Temple and Schur bounds for Ni₄ as a cubane

All 4 sites are Ni²⁺ (s = 1). H = Σ J Sᵢ·Sⱼ over 6 bonds (model values, cm⁻¹):
J = 24 on 1–2
J = 20 on 1–3, 1–4, 2–4, 3–4
J = 18 on 2–3
Bound E(S), the lowest energy of total spin S, and find the ground state's spin.

Bounds are rounded outwards (lower ones down, upper ones up), and the squared elements w and the terms of Schur's sum are rounded up. Errors and differences come from the printed numbers.

With S(…) summing spins, H is H₀ = 24 S₁·S₂ + 20 S(1,2)·S₄ + 20 S(1,2,4)·S₃ plus V = −2 S₂·S₃. If S(1,2) and S(1,2,4) have spins a and b, H₀ has Kambe's levels ε = 2 a(a+1) + 10 S(S+1) − 88. Also −2 S₂·S₃ ≥ −2×1×1 = −2.

By Weyl, a sector's nth level is at least its nth ε − 2; ρ is this bound for n = 2. Its first Kambe state has ⟨H⟩ = η ≥ E, where each bond of V adds J × projection factors × the dot product of the groups it joins. V's squared elements w to other states follow from 6j symbols, and only nonzero ones are listed. Temple gives E ≥ η − Σw/(ρ − η) if η < ρ. The Schur complement gives E ≥ L if L < ρ and Σ w/(ε − 2 − L) ≤ η − L.

S = 0, 3 multiplets: (a, b) = (0, 1) at ε = −88, (1, 1) at −84, (2, 1) at −76.
  η = −88 + 0 = −88, and ρ = −86.
  To (1, 1) at −84: w = 2²×4/3 < 5.334
  Temple: E ≥ −88 − 5.334/2 ≥ −90.667, worse than Weyl's −90.
  Schur: L = −89.517 works, as 5.334/3.517 ≤ 1.5167 ≤ 1.517.

S = 1, 6 multiplets: (a, b) = (0, 1) at ε = −68, (1, 0) at −64, (1, 1) at −64, (1, 2) at −64, …
  η = −68 + 0 = −68, and ρ = −66.
  To (1, 0) at −64: w = 2²×4/9 < 1.7778
  To (1, 1) at −64: w = 2²×1/3 < 1.3334
  To (1, 2) at −64: w = 2²×5/9 < 2.2223
  Temple: E ≥ −68 − 5.3335/2 ≥ −70.667, worse than Weyl's −70.
  Schur: L = −69.517 works, as 1.7778/3.517 + 1.3334/3.517 + 2.2223/3.517 ≤ 0.50549 + 0.37913 + 0.63188 = 1.5165 ≤ 1.517.

Diagonalization certifies −88.9176 ≤ E(0) ≤ −88.9175. Errors from that upper end, relative to η − E ≈ −88 + 88.9175 = 0.9175, with Schur and Ritz keeping the lowest Kambe states exactly:
  Weyl: ≥ −90 (118%)
  Temple: ≥ −90.667 (191%)
  1 state: ≥ −89.517 (65%), ≤ −88 (100%)
  2 states: ≥ −88.9241 (0.72%), ≤ −88.903 (1.6%)
Second-order perturbation theory, −88 − 5.334/4 ≈ −89.334, is too low by 45% of η − E.

For other spins Weyl gives E(2) ≥ −30 from (0, 1), E(3) ≥ 34 from (1, 2), E(4) ≥ 122 from (2, 3). So S = 0 is lowest, by between −69.517 + 88.9175 = 19.4005 and −68 + 88.9176 = 20.9176 cm⁻¹.